CH₃ torsion in 2-methylaziridine: the A–E splitting

The CH₃ group of 2-methylaziridine (SMILES CC1CN1) turns about its C–C bond. In cm⁻¹, on 2π-periodic functions,

H = −5.81 d²/dφ² + V, V = 939(1 − cos 3φ)/2 − 6(1 − cos 6φ)/2.

V was fitted to MP2/def2-TZVP energies along a relaxed scan, and F = 5.81 comes from the reduced moment of inertia; the rounded numbers define H.

H mixes the waves exp(imφ) only within a class of m modulo 3. Let E_A and E_E be the lowest levels for m ≡ 0 and m ≡ 1, and bound δ = E_E − E_A. All claims are about this model, not about experiment.

Bounds, including derived ones, are rounded outwards (lower ones down, upper ones up). Widths, ratios and the difference of two Ritz values come from the printed numbers.

With c = cos 3φ, V = 463.5 − 469.5c + 6c² ≥ 0. The positive function exp(bc) has local energy Hψ/ψ = V + 52.29(bc − b²(1 − c²)). At b = 1.97 that is 260.5677 − 366.4887c + 208.9323c², least at c = 0.877, so by Barta's inequality both levels are at least 99.85.

In plane waves the diagonal is 5.81m² + 466.5, and m is coupled to m ± 3 by −234.75 and to m ± 6 by 1.5. For E_E keep the 5 waves m = −5, −2, 1, 4, 7, whose diagonal entries are 611.75, 489.74, 472.31, 559.46, 751.19. The lowest eigenvector of this block is about (0.265, 0.566, 0.642, 0.417, 0.152), and gives E_E ≤ 114.3.

Since V ≥ 0 and E_E ≤ 114.3, on the omitted waves H − E_E is at least the diagonal matrix 5.81m² − 114.3, which is 257.54 at m = −8, 466.7 at m = 10, 588.71 at m = −11 and 867.59 at m = 13, and larger beyond. Eliminating them (a Schur complement) therefore takes at most Σₘ H_am H_mb/(5.81m² − 114.3) from the block, as a matrix in a and b. The corners lose 234.75²/257.54 + 1.5²/588.71 = 213.98 at m = −5 and 234.75²/466.7 + 1.5²/867.59 = 118.08 at m = 7; the off-diagonal entries beside them lose −1.37 and −0.754, and the diagonal loses 0.00874 at m = −2 and 0.00482 at m = 4. With 87.0 subtracted from its diagonal, the lowered block has the positive pivots 310.8, 227.5, 145.4, 98.28, 0.36. So E_E ≥ 87.0.

Keeping more waves of least |m| in each class gives (fewer than 3 do not bound δ, and are left out):

waves | E_A | E_E | δ | width/final δ | time
3 | [−699, 161] | ≤ 164.6 | no bound | – | 8 ms
5 | [96.2, 112.7] | [87.0, 114.3] | [−26, 19] | 480000 | 20 ms
7 | [105.97, 106.62] | [105.7, 106.9] | [−1.0, 1.0] | 21000 | 30 ms
9 | [106.228, 106.244] | [106.223, 106.254] | [−0.021, 0.026] | 500 | 50 ms
11 | [106.23280, 106.23300] | [106.23283, 106.23329] | [−0.00017, 0.00049] | 7.0 | 70 ms
13 | [106.2328459, 106.2328474] | [106.2329396, 106.2329435] | [9.22×10⁻⁵, 9.76×10⁻⁵] | 0.057 | 200 ms
15 | [106.2328462059, 106.2328462116] | [106.232940246, 106.232940266] | [9.4034×10⁻⁵, 9.4061×10⁻⁵] | 0.00029 | 100 ms
17 | [106.23284620666, 106.23284620668] | [106.23294024888, 106.23294024894] | [9.404220×10⁻⁵, 9.404228×10⁻⁵] | 8.5×10⁻⁷ | 200 ms

With 3 waves the omitted floor, 145.25 at |m| = 5, is not above the rounded upper bound 164.6, so E_E has no Schur bound. Barta's bound misses E_A by 6.4, or 68000 times δ, and the Schur bound overtakes it with 7 waves. The two levels' brackets separate with 13 waves. The difference of two Ritz values is no bound: with 11 waves it is 0.00029. For 2-methylaziridine the splitting is 2.8193 to 2.8194 MHz, 1.62×10⁻⁵ of the free rotor's value 5.81 cm⁻¹.

Changing one thing at a time:

change | waves | E_A | δ | lower end/9.404220×10⁻⁵
CD₃ (F = 3.18) | 21 | [79.215, 79.216] | [2.167×10⁻⁷, 2.168×10⁻⁷] | 0.00230
CT₃ (F = 2.31) | 23 | [67.734, 67.735] | [3.861×10⁻⁹, 3.862×10⁻⁹] | 4.11×10⁻⁵
cos 6φ term dropped | 17 | [107.41, 107.42] | [8.99121×10⁻⁵, 8.99123×10⁻⁵] | 0.956
coefficient 939 lowered to 800 | 15 | [97.614, 97.615] | [0.0003064, 0.0003065] | 3.26
coefficient 939 raised to 1100 | 17 | [115.43, 115.44] | [2.629×10⁻⁵, 2.630×10⁻⁵] | 0.280

Without the term in cos 6φ H is Mathieu's operator with q = 939/52.29 ≈ 17.9575. The deep-well formula 313.74·√(2/π)·q^(3/4)·exp(−4√q) gives 9.499×10⁻⁵, which is 1.06 times the certified 8.99121×10⁻⁵.

Gaps and ratios use the printed bounds unless stated. Intermediate decimals and uncertified values are each rounded from full precision. The final splitting is the row with 17 waves.